Where Temple's bound loses for ³A₁ and ³B₂ in Li₂H₂⁶⁺ (triangle with a long tail, R = 1.25 bohr)

Two electrons move in the continuum around fixed nuclei: H(1), H(2) and Li(1) form an equilateral triangle of side R, and Li(2) is a distance 2R beyond Li(1), on the line from the triangle's centre, where R = 1.25. In atomic units Ĥ = h₁ + h₂ + 1/r₁₂, with h = −∇²/2 − 1/r_H(1) − 1/r_H(2) − 3/r_Li(1) − 3/r_Li(2). Energies omit the nuclear repulsion, 1/1.25 + 2·3/1.25 + 9/2.5 + 2·3/3.637 ≈ 10.850. The point group is C2v, with H(1) at (0, 0.63, −1.75), H(2) at (0, −0.63, −1.75), Li(1) at (0, 0, −0.67) and Li(2) at (0, 0, 1.83). In each of the sectors ³A₁ (totally symmetric) and ³B₂ (transforming like y), the levels are E₀ ≤ E₁ ≤ …, with each multiplet counted once. How is a trial function's residual spread over kinetic energy, and what does weighting it gain?

Bounds are rounded outwards (lower ones and ρ down, upper ones up), and gaps and percentages come from the printed numbers. Gaps, w and w·m are rounded up, and shares of ‖r‖² down.

Certified lower bounds on the levels of h include −7.316 (1a₁), −6.264 (2a₁), −4.144 (3a₁), −3.651 (1b₂), −3.512 (4a₁) and −2.878 (2b₂). Their sums bound the levels of Ĥ, as the repulsion is positive. Bazley's projection, 1/r₁₂ ≥ (Q r₁₂ Q)⁻¹ with Q spanned by the pairs of 27 orbitals, restores part of it:

sector | some low configurations without repulsion | Bazley's E₀ ≥ | Bazley's E₁ ≥
³A₁ | 1a₁ 2a₁ −13.580, 1a₁ 3a₁ −11.460, 1a₁ 4a₁ −10.828 | −13.181 | −10.705
³B₂ | 1a₁ 1b₂ −10.967, 1a₁ 2b₂ −10.194, 2a₁ 1b₂ −9.915 | −10.219 | −9.744

For a normalized ψ of K symmetrized correlated Gaussians, λ = ⟨Ĥ⟩ is an upper bound and r = (Ĥ − λ)ψ is the residual. If λ < ρ ≤ E₁, then (Ĥ − E₀)(Ĥ − ρ) ≥ 0, which gives Temple's E₀ ≥ λ − ‖r‖²/(ρ − λ). Even with half its kinetic energy, h is certified to stay above −14.1. So with T the electrons' kinetic energy and any s > 0, Ĥ + c ≥ (T + s)/2 for c = 28.2 + s/2. Dividing the product by Ĥ + c discounts the residual's short wavelengths, and gives the weighted bound E₀ ≥ λ − μ(ρ + c)/(ρ − λ) for a certified μ ≥ 2⟨r|(T + s)⁻¹|r⟩. Both norms are rounded up far enough to cover the rounding of λ.

Both norms come from m(t) = ⟨r|exp(−tT)|r⟩, in which kinetic energies above about 1/t are damped: ‖r‖² = m(0), and μ must be at least 2∫exp(−st)m(t)dt over t > 0. That integrand is convex, so trapezoids overestimate it, and any μ ≥ Σ w·m will do. The weight w is exp(−st) times the lengths of the intervals beside t, with 2/s for the unbounded one. Each sector's first table has m for several bases, and that sum for the largest, all rounded up. Its second compares some smaller bases' gaps with their error, estimated by the height δ of their λ above the best one.

³A₁ has ρ = −10.705, s = 5 and c = 30.7:

t | m, K = 16 | m, K = 64 | m, K = 256 | w | w·m
0 | 10.5 | 2.20 | 0.367 | 2.00×10⁻⁷ | 7.34×10⁻⁸
2×10⁻⁷ | not computed | not computed | 0.0409 | 1.00×10⁻⁶ | 4.09×10⁻⁸
1×10⁻⁶ | not computed | not computed | 0.00710 | 4.80×10⁻⁶ | 3.41×10⁻⁸
5×10⁻⁶ | not computed | 0.379 | 0.00192 | 1.90×10⁻⁵ | 3.65×10⁻⁸
2×10⁻⁵ | not computed | 0.106 | 0.000776 | 9.50×10⁻⁵ | 7.38×10⁻⁸
0.0001 | 2.35 | 0.0295 | 0.000271 | 0.000480 | 1.31×10⁻⁷
0.0005 | 0.697 | 0.00811 | 0.000105 | 0.00190 | 2.00×10⁻⁷
0.002 | 0.242 | 0.00242 | 3.92×10⁻⁵ | 0.00941 | 3.69×10⁻⁷
0.01 | 0.0574 | 0.000608 | 7.55×10⁻⁶ | 0.0457 | 3.46×10⁻⁷
0.05 | 0.0126 | 0.000117 | 9.36×10⁻⁷ | 0.148 | 1.39×10⁻⁷
0.2 | 0.00231 | 1.63×10⁻⁵ | 1.05×10⁻⁷ | 0.203 | 2.14×10⁻⁸

The sum is at most 1.47×10⁻⁶. With μ = 1.47×10⁻⁶ and λ = −13.1758651 the gap is 1.47×10⁻⁶·19.995/2.4708651 ≤ 0.0000119, against Temple's 0.367/2.4708651 ≤ 0.149. So E₀ ∈ [−13.1758770, −13.1758651].

K | λ | δ | ‖r‖² | μ | Temple gap/δ | weighted gap/δ
1 | −11.806 | 1.37 | 46.8 | 1.94 | 31 | 26
2 | −12.360 | 0.816 | 46.5 | 1.24 | 34 | 18
4 | −12.975 | 0.201 | 40.1 | 0.379 | 88 | 17
8 | −13.139 | 0.0369 | 22.4 | 0.0674 | 249 | 15
16 | −13.1707 | 0.00517 | 10.5 | 0.0108 | 824 | 17

³B₂ has ρ = −9.744, s = 10 and c = 33.2:

t | m, K = 16 | m, K = 64 | m, K = 256 | w | w·m
0 | 7.31 | 2.22 | 0.405 | 5.00×10⁻⁶ | 2.03×10⁻⁶
5×10⁻⁶ | not computed | not computed | 0.0222 | 2.00×10⁻⁵ | 4.44×10⁻⁷
2×10⁻⁵ | not computed | 0.443 | 0.00916 | 9.50×10⁻⁵ | 8.71×10⁻⁷
0.0001 | 2.70 | 0.122 | 0.00369 | 0.000480 | 1.78×10⁻⁶
0.0005 | 0.925 | 0.0396 | 0.00146 | 0.00190 | 2.78×10⁻⁶
0.002 | 0.375 | 0.0157 | 0.000631 | 0.00932 | 5.89×10⁻⁶
0.01 | 0.121 | 0.00468 | 0.000201 | 0.0435 | 8.75×10⁻⁶
0.05 | 0.0288 | 0.00109 | 4.16×10⁻⁵ | 0.116 | 4.83×10⁻⁶
0.2 | 0.00486 | 0.000171 | 5.10×10⁻⁶ | 0.0474 | 2.42×10⁻⁷

The sum is at most 2.77×10⁻⁵. With μ = 2.77×10⁻⁵ and λ = −10.19874 the gap is 2.77×10⁻⁵·23.456/0.45474 ≤ 0.00143, against Temple's 0.405/0.45474 ≤ 0.891. So E₀ ∈ [−10.20017, −10.19874].

K | λ | δ | ‖r‖² | μ | Temple gap/δ | weighted gap/δ
2 | −9.952 | 0.247 | 22.6 | 0.303 | 440 | 138
4 | −10.096 | 0.103 | 15.8 | 0.107 | 436 | 69
8 | −10.161 | 0.0377 | 12.2 | 0.0545 | 776 | 81
16 | −10.188 | 0.0107 | 7.31 | 0.0161 | 1539 | 79

At most 2.72 m(t) of ‖r‖² can lie at kinetic energies T < 1/t, so the rest lies higher. That share is shown for the largest basis, using a lower bound on its ‖r‖². The table also gives the factors by which the error and the two norms fall as K grows, and the enclosure's width relative to the ionization energy (the ion's ground energy, from a separate trial function, less this level's upper bound: −7.314 + 13.175 = 5.861 for ³A₁, −7.314 + 10.198 = 2.884 for ³B₂).

sector | share of ‖r‖² | K | δ falls by | μ by | ‖r‖² by | width | seconds for the largest basis
³A₁ | 1 − 2.72·0.00710/0.366 ≥ 94% at T > 1000000 | 4 → 16 | 39 | 35 | 3.8 | 0.00020% | 100
³B₂ | 1 − 2.72·0.0222/0.404 ≥ 85% at T > 200000 | 4 → 16 | 9.6 | 6.6 | 2.2 | 0.050% | 110